Bounds on the spin states of a ligand-bridged ring of four spin-1/2 ions

The cluster has eight orbitals and 12 electrons, with model parameters in eV:
- ions A, B, C and D: orbital d₁ at ε = −4; U = 6
- ligands L, M, P and Q: orbital p at ε = −3; U = 3
Each atom has Σ εᵢnᵢ + U Σ nᵢ↑nᵢ↓. The hopping −t Σσ (c†ᵢσ cⱼσ + h.c.) has t = 0.8 for A(d₁)–L(p), B(d₁)–L(p), B(d₁)–M(p), C(d₁)–M(p), C(d₁)–P(p), D(d₁)–P(p), D(d₁)–Q(p) and A(d₁)–Q(p); t = −0.5 for L(p)–M(p), M(p)–P(p), P(p)–Q(p) and Q(p)–L(p).

E(S) is this finite model's lowest energy with total spin S, measured from −28 eV, the rounded minimum without hopping. Which spin is lowest, and how much of the Hilbert space does a proof need?

Bounds are rounded outwards (lower ones down, upper ones up, after a tiny safety margin that can shift even round values). Unless stated otherwise, differences and percentages come from the printed numbers.

Write n(s) for an atom with n electrons and spin s. The atomic multiplets used below are
- A, B, C and D: 0(0) at 0; 1(1/2) at −4; 2(0) at −2
- L, M, P and Q: 0(0) at 0; 1(1/2) at −3; 2(0) at −3

Sort the states of spin S into classes by the multiplet on each atom, merging classes that differ by a symmetry of the bond pattern. If a state's parts have lengths xₖ, then ⟨H⟩ ≥ Σ fₖxₖ² − 2Σ τₖₗxₖxₗ, where fₖ is class k's atomic energy and τₖₗ, for l < k, is the norm of the hopping between two classes. So this comparison matrix's lowest eigenvalue bounds E(S) from below. The matrix has 43 classes for S = 0, 37 classes for S = 1 and 13 classes for S = 2, of which the table lists the main ones. Hopping within a class lowers f by the amount shown.

class | A L B M C P D Q | f | τ to earlier rows, S = 0 | τ to earlier rows, S = 1 | τ to earlier rows, S = 2 | x² at the bound, S = 0 | true weight
1 | 1(1/2) 2(0) 1(1/2) 2(0) 1(1/2) 2(0) 1(1/2) 2(0) | 0 | – | – | – | 0.166 | 0.298
2 | 2(0) 2(0) 1(1/2) 2(0) 1(1/2) 1(1/2) 1(1/2) 2(0) | 2 | 0.500 within | 0.500 within | 0.500 within | 0.093 | 0.033
3 | 2(0) 2(0) 1(1/2) 2(0) 1(1/2) 2(0) 1(1/2) 1(1/2) | 2 | 2.26 to 1, 0.500 to 2, 0.500 within | 2.26 to 1, 0.500 to 2, 0.500 within | 2.26 to 1, 0.500 to 2, 0.500 within | 0.314 | 0.414
4 | 2(0) 2(0) 1(1/2) 1(1/2) 1(1/2) 2(0) 2(0) 1(1/2) | 4 | 1.13 to 2 | 1.13 to 2 | 1.13 to 2 | 0.021 | 0.003
5 | 2(0) 2(0) 1(1/2) 1(1/2) 2(0) 1(1/2) 1(1/2) 2(0) | 4 | 1.13 to 2 | 1.13 to 2 | 1.13 to 2 | 0.022 | <10⁻⁵
6 | 2(0) 2(0) 1(1/2) 1(1/2) 2(0) 2(0) 1(1/2) 1(1/2) | 4 | 1.13 to 3, 1.00 to 5 | 1.13 to 3, 1.00 to 5 | 1.13 to 3, 1.00 to 5 | 0.041 | 0.031
7 | 2(0) 2(0) 1(1/2) 2(0) 1(1/2) 1(1/2) 2(0) 1(1/2) | 4 | 0.800 to 2, 1.60 to 3, 0.707 to 4 | 0.800 to 2, 1.60 to 3, 0.707 to 4 | 0.800 to 2, 1.60 to 3, 0.707 to 4 | 0.093 | 0.073
8 | 2(0) 2(0) 1(1/2) 2(0) 2(0) 1(1/2) 1(1/2) 1(1/2) | 4 | 1.13 to 3, 1.00 to 6 | 1.13 to 3, 1.00 to 6 | 1.13 to 3, 1.00 to 6 | 0.032 | 0.031
9 | 2(0) 2(0) 2(0) 1(1/2) 1(1/2) 2(0) 1(1/2) 1(1/2) | 4 | 1.13 to 3, 0.707 to 7 | 1.13 to 3, 0.707 to 7 | 1.13 to 3, 0.707 to 7 | 0.036 | 0.037
10 | 2(0) 2(0) 2(0) 2(0) 1(1/2) 1(1/2) 1(1/2) 1(1/2) | 4 | 0.800 to 2, 0.707 to 4, 0.707 to 9 | 0.800 to 2, 0.707 to 4, 0.707 to 9 | 0.800 to 2, 0.707 to 4, 0.707 to 9 | 0.018 | 0.006
11 | 2(0) 2(0) 1(1/2) 1(1/2) 2(0) 1(1/2) 2(0) 1(1/2) | 6 | 1.13 to 4, 1.13 to 5, 1.13 to 6, 1.60 to 7, 0.500 within | 1.13 to 4, 1.13 to 5, 1.13 to 6, 1.60 to 7, 0.500 within | 1.13 to 4, 1.13 to 5, 1.13 to 6, 1.60 to 7, 0.500 within | 0.033 | 0.008
12 | 2(0) 2(0) 1(1/2) 2(0) 1(1/2) 2(0) 0(0) 2(0) | 6 | 1.13 to 2, 1.13 to 3 | 1.13 to 2, 1.13 to 3 | no such state | 0.017 | 0.013
13 | 2(0) 2(0) 2(0) 1(1/2) 2(0) 1(1/2) 1(1/2) 1(1/2) | 6 | 0.800 to 7, 1.13 to 8, 1.13 to 9, 0.800 to 10, 0.500 to 11, 0.500 within | 0.800 to 7, 1.13 to 8, 1.13 to 9, 0.800 to 10, 0.500 to 11, 0.500 within | 0.800 to 7, 1.13 to 8, 1.13 to 9, 0.800 to 10, 0.500 to 11, 0.500 within | 0.019 | 0.011
14 | 2(0) 2(0) 1(1/2) 2(0) 1(1/2) 2(0) 2(0) 0(0) | 7 | 1.60 to 3, 1.00 to 7 | 1.60 to 3, 1.00 to 7 | no such state | 0.020 | 0.019
the rest | … | … | … | … | … | 0.075 | 0.023

With their entries unrounded, the whole matrices' lowest eigenvalues are at least −3.110, −3.027 and −2.349. Next, keep all states below a cut in f. Alone they give an upper bound. Keeping their coupling to the rest, whose own block is replaced by floors from its comparison matrix, gives a lower bound. For S = 0 the cuts keep 2, 34, 106 and 272 of 336 states. The last row is a verified diagonalization, and the others took 0.9 s in all.

method | E(0) | E(1) | E(2)
classes by charge alone | ≥ −3.110 | ≥ −3.027 | ≥ −2.349
classes by multiplet | ≥ −3.110 | ≥ −3.027 | ≥ −2.349
cut at 1 eV | [−3.110, 0.001] | [−3.027, 0.001] | [−2.349, 0.001]
cut at 3 eV | [−3.110, −1.661] | [−3.027, −1.661] | [−2.349, −1.661]
cut at 6 eV | [−2.980, −2.185] | [−2.846, −2.169] | [−2.208, −2.132]
cut at 10 eV | [−2.659, −2.636] | [−2.579, −2.557] | [−2.197, −2.196]
all states | [−2.6570, −2.6569] | [−2.5785, −2.5784] | [−2.1963, −2.1962]

For S = 0 the multiplet bound misses the last row's upper end by 0.4531 eV, or 17% of |E(0)|, which measures the gain from hopping. Making the true state's couplings between classes all negative accounts for 2% of the unrounded slack; that part is interference around loops of classes. The ground state is a singlet, and the triplet is 78.4 to 78.6 meV higher. Given its upper bound, the rows down to the cut at 10 eV already exclude the other spins shown.

With every hopping scaled, the bound by multiplet and a numerical eigenvector give these brackets.

factor | E(0) | E(1) | E(2) | width/|E(0)|
0.25 | [−0.1696, −0.1684] | [−0.1696, −0.1674] | [−0.16603, −0.16555] | 0.71%
0.5 | [−0.719, −0.692] | [−0.716, −0.677] | [−0.657, −0.644] | 3.9%
1.5 | [−6.502, −5.292] | [−6.255, −5.222] | [−4.520, −4.102] | 23%
2 | [−10.209, −8.207] | [−9.774, −8.182] | [−6.876, −6.147] | 24%